XY network of seven spins with a mode that stretches one bond and shortens another

With Pauli matrices X, Y, Z, and no cut-off on the quanta, whose energy is the unit,
H = h + a†a + gV(a + a†), g = 0.8,
h = 0.5(X₁X₂ + Y₁Y₂ + X₂X₃ + Y₂Y₃ + X₂X₅ + Y₂Y₅ + X₃X₄ + Y₃Y₄ + X₃X₇ + Y₃Y₇ + X₄X₅ + Y₄Y₅ + X₅X₆ + Y₅Y₆ + X₆X₇ + Y₆Y₇),
V = −X₅X₆ − Y₅Y₆ + X₆X₇ + Y₆Y₇.
Enclose the lowest energy E.

Bounds are rounded outwards (lower ones down, upper ones up). Gaps come from the printed numbers.

h has the lowest level −4.349. With |A|² = A†A, dropping |a + gV|² leaves h − 0.64V² ≥ −8.736, where
V² = 4 − 2(Z₅Z₆ + X₅X₇ + Y₅Y₇ + Z₆Z₇).
The bound ignores the commutators
C = [h, V] = −i(X₂Z₅Y₆ − Y₂Z₅X₆ − X₃Y₆Z₇ + Y₃X₆Z₇ + X₄Z₅Y₆ − Y₄Z₅X₆) + 2i(X₅Z₆Y₇ − Y₅Z₆X₇),
D = [V, C] = −2(X₂X₅ + Y₂Y₅ + X₃X₇ + Y₃Y₇ + X₄X₅ + Y₄Y₅) − 4(X₅X₆ + Y₅Y₆ + X₆X₇ + Y₆Y₇) + 2(X₂Z₅Z₆X₇ + Y₂Z₅Z₆Y₇ + X₃X₅Z₆Z₇ + Y₃Y₅Z₆Z₇ + X₄Z₅Z₆X₇ + Y₄Z₅Z₆Y₇),
C†C = 14 + 2(X₂X₄ + Y₂Y₄ − Z₂Z₆ − Z₃Z₆ − Z₄Z₆) − 8Z₅Z₇ − 2(X₂X₃Z₅Z₇ + Y₂Y₃Z₅Z₇ + X₃X₄Z₅Z₇ + Y₃Y₄Z₅Z₇) + 4(X₂X₅X₆X₇ + X₂Y₅X₆Y₇ + Y₂X₅Y₆X₇ + Y₂Y₅Y₆Y₇ + X₃X₅X₆X₇ + X₃Y₅X₆Y₇ + Y₃X₅Y₆X₇ + Y₃Y₅Y₆Y₇ + X₄X₅X₆X₇ + X₄Y₅X₆Y₇ + Y₄X₅Y₆X₇ + Y₄Y₅Y₆Y₇).

Eigenstates have ⟨[H, Va]⟩ = ⟨(C − V)a − gV²⟩ = 0. Adding cg times this and its adjoint turns the square into |a + g(1 − c)V − gcC|², and leaves h − g²[(1 + c²)V² − c(1 − c)D + c²C†C]. Its lowest level, a lower bound on E for any c, is at least −8.670 at c = 0.02, −8.646 at 0.03, −8.617 at 0.05, −8.649 at 0.1 and −8.827 at 0.15 (near the best of eleven values tried, 70 ms in all). For c = 0.05 the operator is
h − 0.6416V² + 0.0304D − 0.0016C†C = −2.5888 + 0.5(X₁X₂ + Y₁Y₂ + X₂X₃ + Y₂Y₃ + X₃X₄ + Y₃Y₄) − 0.0032(X₂X₄ + Y₂Y₄ − Z₂Z₆ − Z₃Z₆ − Z₄Z₆) + 0.4392(X₂X₅ + Y₂Y₅ + X₃X₇ + Y₃Y₇ + X₄X₅ + Y₄Y₅) + 0.3784(X₅X₆ + Y₅Y₆ + X₆X₇ + Y₆Y₇) + 1.2832(Z₅Z₆ + X₅X₇ + Y₅Y₇ + Z₆Z₇) + 0.0128Z₅Z₇ + 0.0032(X₂X₃Z₅Z₇ + Y₂Y₃Z₅Z₇ + X₃X₄Z₅Z₇ + Y₃Y₄Z₅Z₇) − 0.0064(X₂X₅X₆X₇ + X₂Y₅X₆Y₇ + Y₂X₅Y₆X₇ + Y₂Y₅Y₆Y₇ + X₃X₅X₆X₇ + X₃Y₅X₆Y₇ + Y₃X₅Y₆X₇ + Y₃Y₅Y₆Y₇ + X₄X₅X₆X₇ + X₄Y₅X₆Y₇ + Y₄X₅Y₆X₇ + Y₄Y₅Y₆Y₇) + 0.0608(X₂Z₅Z₆X₇ + Y₂Z₅Z₆Y₇ + X₃X₅Z₆Z₇ + Y₃Y₅Z₆Z₇ + X₄Z₅Z₆X₇ + Y₄Z₅Z₆Y₇).

The adiabatic bound works with the coordinate q = (a + a†)/2 instead. The zero-point energy of an oscillator of frequency κ gives a†a ≥ (1 − κ²)q² − (1 − κ)/2, and what is left can be minimized at each q. The lowest level of h + 1.6qV is concave in q, so it lies above its chords, and its slope is at most 4.64 in size. At q = −2.8, −2.4, …, 2.8 it is at least −16.003, −14.208, −12.418, −10.635, −8.868, −7.132, −5.475, −4.349, −5.706, −7.317, −9.018, −10.76, −12.523, −14.3, −16.085. With κ = 0.05 the worst piece is −3.638 − 4.4425q + 0.9975q² − 0.475, at q ≈ 2.227, so E ≥ −9.060. A finer and wider grid gives −9.058 at κ = 0.05, and a coherent state at q = 2.2 gives E ≤ −8.569.

Ritz gives −5.666 with 1 quantum, −6.569 with 2, −7.636 with 4, −8.430 with 8 and −8.57793 with 16. From below, E ≥ x if every 128×128 pivot Fₙ = h + n − x − (n + 1)g²VFₙ₊₁⁻¹V is positive, where a completed square shows Fₙ ≥ n/2 for large n. With that and Ritz at 41 quanta, E is in [−8.5780942, −8.5780941] (0.9 s). Relative to the shift from h's level (≈ 4.23) the gaps are 3.7% (square), 0.92% (commutator) and 11% (adiabatic).

uncertified means | h | V² | D | C†C
lowest level at c = 0 | −3.89 | 7.57 | 6.12 | 20.04
at c = 0.05 | −3.75 | 7.75 | 4.61 | 20.54
Ritz state, with ⟨a†a⟩ ≈ 4.9 | −3.65 | 7.84 | 3.60 | 21.20

As g varies, with the lower bounds on the left:
g | square | commutator (c) | adiabatic (κ) | E | coherent state
0.2 | −4.569 | −4.527 (0.15) | −4.775 (0.6) | [−4.505, −4.504] | −4.481
0.4 | −5.297 | −5.181 (0.15) | −5.536 (0.25) | [−5.127, −5.126] | −5.094
0.6 | −6.665 | −6.522 (0.1) | −6.935 (0.1) | [−6.475, −6.474] | −6.457
0.8 | −8.736 | −8.617 (0.05) | −9.058 (0.05) | [−8.579, −8.578] | −8.569
1.2 | −14.953 | −14.878 (0.03) | −15.359 (0) | [−14.861, −14.860] | −14.858
1.6 | −23.832 | −23.785 (0.02) | −24.275 (0) | [−23.775, −23.774] | −23.773